The scattering parameter of the finite-range potential r²(1 − r⁴)² in four dimensions, ℓ = 0, bounded by its Born series

In the continuum in four dimensions, H = −∇² + g v(r) (ħ = 1, mass ½), with v(r) = r²(1 − r⁴)² for r < 1 and v = 0 beyond. At zero energy and ℓ = 0 the radial function R approaches 1 − a/r². How tightly do N Born terms confine a at g = −28 and g = 400, and what changes with ℓ = 1?

Bounds are rounded outwards (lower ones down, upper ones up), as is the limit on the eigenvalues x, but coefficients in formulas go to the nearest. Percentages, except shares of μ, come from the printed numbers.

Expand R = Σ(−g)ⁿfₙ from the free solution f₀ = 1. Later orders are bounded and solve −fₙ₊₁″ − 3fₙ₊₁′/r = v fₙ with fₙ₊₁′(1) = −2fₙ₊₁(1). Then a = m₀g − m₁g² + m₂g³ − …, with mₙ = fₙ₊₁(1).

v f₀ = r² − 2r⁶ + r¹⁰
f₁ = 1/24 − r⁴/24 + r⁸/40 − r¹²/168
m₀ = 2/105 ≈ 0.01904762
v f₁ = r²/24 − r⁶/8 + 3r¹⁰/20 − 41r¹⁴/420 + 31r¹⁸/840 − r²²/168
f₂ = 281/201600 − r⁴/576 + r⁸/640 − r¹²/1120 + 41r¹⁶/120960 − 31r²⁰/369600 + r²⁴/104832
m₁ = 16/27027 ≈ 0.0005920006
m₂ = 5352/282907625, m₃ = 53696/88545560103, m₄ ≈ 1.944698×10⁻⁸, m₅ ≈ 6.236662×10⁻¹⁰, m₆ ≈ 2.000117×10⁻¹¹

These are moments of a positive measure μ on the eigenvalues x of the Birman–Schwinger kernel K = √v (−∇²)⁻¹ √v, and a = ∫ g dμ/(1 + gx). Here Tr K = 1/24 ≈ 0.041667 and Tr K² = 53/50400 ≈ 0.0010516, which exceeds each x², so 0 < x < 1/30. For g > −30, Jensen's inequality for dμ shows that (2g/105)/(1 + 40g/1287) is below a for repulsion and above it for attraction. For x dμ it gives a ≤ 2g/105 − (16g²/27027)/(1 + 18063g/565250). For (1 − 30x)dμ, whose mean is (m₁ − 30m₂)/(m₀ − 30m₁) = 18688/983535, it gives a ≥ 0.00299460g/(1 + 18688g/983535) + 0.0160530g/(1 + g/30). With m₀m₂ − m₁² ≈ 9.8750×10⁻⁹, m₀m₃ − m₁m₂ ≈ 3.5153×10⁻¹⁰ and m₁m₃ − m₂² ≈ 1.1178×10⁻¹², the two-point Gauss rule sharpens the first formula to (2g/105 + 0.0000860550g²)/(1 + 0.0355979g + 0.000113198g²). Decimals are shown rounded, while these formulas, the Born sums and the bounds use unrounded ones. The tables use such rules for N moments, fixing nodes at the ends of the range as needed (Radau, Lobatto), and gaps are relative to a as found by direct integration.

At g = −28 the sector has no bound state, since 28 < 30:
N | Born sum | lower | upper | gap
1 | −0.5333 | −8.00 | −0.53 | 147%
2 | −0.9975 | −7.50 | −4.11 | 67%
3 | −1.413 | −6.93 | −4.94 | 39%
4 | −1.785 | −5.92 | −5.0634 | 17%
5 | −2.120 | −5.096 | −5.065674 | 0.60%
6 | −2.421 | −5.0669 | −5.06575752 | 0.023%
Direct integration (uncertified) gives −5.06575841, so the four-term sum misses by 65% and the Gauss rule by 0.047%.

At g = 400 the series diverges, its radius being below m₀/m₁ ≈ 32.18:
N | Born sum | lower | upper | gap
1 | 7.619 | 0.531 | 7.62 | 1090%
2 | −87.10 | 0.567 | 1.011 | 69%
3 | 1124 | 0.587 | 0.747 | 25%
4 | −14400 | 0.6412 | 0.728 | 13%
5 | 184700 | 0.6419 | 0.6504 | 1.3%
6 | −2370000 | 0.64745 | 0.6501 | 0.41%
7 | 3.040×10⁷ | 0.64747 | 0.647713 | 0.038%
Direct integration (uncertified) gives 0.647668, so the upper bound has 93% of the slack at N = 4. The hard sphere's a ≤ 1 beats the upper bound up to N = 2.

With ℓ = 1, R approaches r − a/r³, R/r = Σ(−g)ⁿfₙ, f₀ = 1 and −fₙ₊₁″ − 5fₙ₊₁′/r = v fₙ with fₙ₊₁′(1) = −4fₙ₊₁(1):
v f₀ = r² − 2r⁶ + r¹⁰
f₁ = 1/48 − r⁴/32 + r⁸/48 − r¹²/192
m₀ = 1/192 ≈ 0.005208333
v f₁ = r²/48 − 7r⁶/96 + 5r¹⁰/48 − 5r¹⁴/64 + r¹⁸/32 − r²²/192
f₂ = 19/61440 − r⁴/1536 + 7r⁸/9216 − 5r¹²/9216 + r¹⁶/4096 − r²⁰/15360 + r²⁴/129024
m₁ = 1/16128 ≈ 0.00006200397
m₂ = 1187/1486356480, m₃ ≈ 1.043544×10⁻⁸
Now Tr K = 1/48 ≈ 0.020833 and Tr K² = 17/92160 ≈ 0.00018446, so 0 < x < 1/73. For g > −73, (4840g/4281221)/(1 + 5509g/1013760) + 0.00407781g/(1 + g/73) ≤ a ≤ g/192 − (g²/16128)/(1 + 1187g/92160). At g = −28 that is −0.22256 ≤ a ≤ −0.22186, around the integrated −0.2221102, a gap of 0.32% instead of 39%. The Gauss rule (g/192 + 0.0000179742g²)/(1 + 33149g/2158728 + 0.0000294765g²) gives a ≤ −0.2221060. Numerically, the largest x is 1/76.22 instead of 1/31.18, and its share of μ 89% instead of 97%.